Lattice gas on a chain with the infinite-range repulsion 243(1/3)ʳ, altered at short range

Each site of an infinite chain holds at most one classical particle, and every pair at distance r costs V(r) = 243(1/3)ʳ, except that V(4) = 1. Bound the least energy per site, E₀, over all configurations of density θ = 3/10, 3/8, 2/5 or 7/10.

Bounds, including those on the terms of a sum, are rounded outwards (lower ones down, upper ones up) after allowing for numerical error, so even a round value can move by one in the last place. Gaps come from the printed bounds.

Number the particles along the chain. The distance from one to its k-th successor is an integer with mean k/θ. If a potential U is convex, Jensen's inequality says that it costs least when that distance takes only the two nearest integers. Summing over k gives Hubbard's lower bound.

Here V = 81, 27, 9, 1, 1, 1/3, … is not convex, as its second difference is −2/3 at r = 5. The greatest convex U below V differs from it in U(5) = 2/3.

Another bound treats distances below R exactly, by a linear program over the frequencies of R-site windows. The positive tail can be dropped, or kept as a convex potential by extending it linearly inwards. For R = 5 the extension is 11/3, 3, 7/3 and 5/3 at r = 1, 2, 3 and 4, which leaves 232/3, 24, 20/3 and −2/3 for the windows. Hubbard's bound on the convex part is then added to theirs.

At θ = 3/10, k = 1 to 3 cost at least (2U(3) + U(4))/3 ≥ 6.33333, (U(6) + 2U(7))/3 ≥ 0.18518 and U(10) ≥ 0.00411 per particle. Each further 3 in k adds 10 to the distances, and all those terms add at least 0.00012. The sum, times θ, gives E₀ ≥ 1.9568. Particles at ⌊k/θ⌋ repeat 1001001000 and have just these distances, at all of which U = V, so they are a ground state, and the same series, rounded up, gives E₀ ≤ 1.9569.

At θ = 3/8, k = 1 to 3 cost at least (U(2) + 2U(3))/3 = 15, (2U(5) + U(6))/3 ≥ 0.55555 and U(8) ≥ 0.03703 per particle. Each further 3 in k adds 8 to the distances, and all those terms add at least 0.00241. The sum, times θ, gives E₀ ≥ 5.8481. The most even pattern, 10100100 repeated, has E ≤ 5.9315. Domains that repeat 100 on 3/4 and 10 on 1/4 of the chain do better, with E ≤ 5.8835. So Hubbard's bound leaves a gap of 0.60% of that energy. The table gives the lower bounds from windows, with their gaps.

R | tail dropped | tail kept
5 | 5.6250 (4.4%) | 5.8481 (0.60%)
6 | 5.7500 (2.3%) | 5.8481 (0.60%)
8 | 5.8749 (0.15%) | 5.8789 (0.078%)
10 | 5.8827 (0.014%) | 5.8824 (0.019%)

So 5.8827 ≤ E₀ ≤ 5.8835.

At θ = 2/5, k = 1 to 2 cost at least (U(2) + U(3))/2 = 18 and U(5) ≥ 0.6666 per particle. Each further 2 in k adds 5 to the distances, and all those terms add at least 0.0785. The sum, times θ, gives E₀ ≥ 7.4980. The most even pattern, 10100 repeated, has E ≤ 7.6315. Domains that repeat 100 on 3/5 and 10 on 2/5 of the chain do better, with E ≤ 7.5443. So Hubbard's bound leaves a gap of 0.61%.

R | tail dropped | tail kept
5 | 7.2000 (4.6%) | 7.4980 (0.61%)
6 | 7.4000 (1.9%) | 7.4980 (0.61%)
8 | 7.5333 (0.15%) | 7.5375 (0.090%)
10 | 7.5432 (0.015%) | 7.5430 (0.017%)

So 7.5432 ≤ E₀ ≤ 7.5443.

At θ = 7/10, k = 1 to 7 cost at least (4U(1) + 3U(2))/7 ≥ 57.8571, (U(2) + 6U(3))/7 ≥ 11.5714, (5U(4) + 2U(5))/7 ≥ 0.9047, (2U(5) + 5U(6))/7 ≥ 0.4285, (6U(7) + U(8))/7 ≥ 0.1005, (3U(8) + 4U(9))/7 ≥ 0.0229 and U(10) ≥ 0.0041 per particle. Each further 7 in k adds 10 to the distances, and all those terms add at least 0.0012. The sum, times θ, gives E₀ ≥ 49.623. The most even pattern, 1110110110 repeated, has E ≤ 49.757. No period of up to 18 sites does better. So Hubbard's bound leaves a gap of 0.27%.

R | tail dropped | tail kept
5 | 49.100 (1.3%) | 49.756 (0.0020%)
6 | 49.500 (0.52%) | 49.756 (0.0020%)
8 | 49.733 (0.048%) | 49.756 (0.0020%)
10 | 49.753 (0.0080%) | 49.756 (0.0020%)

So 49.756 ≤ E₀ ≤ 49.757, which meet to within rounding.

The linear programs took 0.5 s.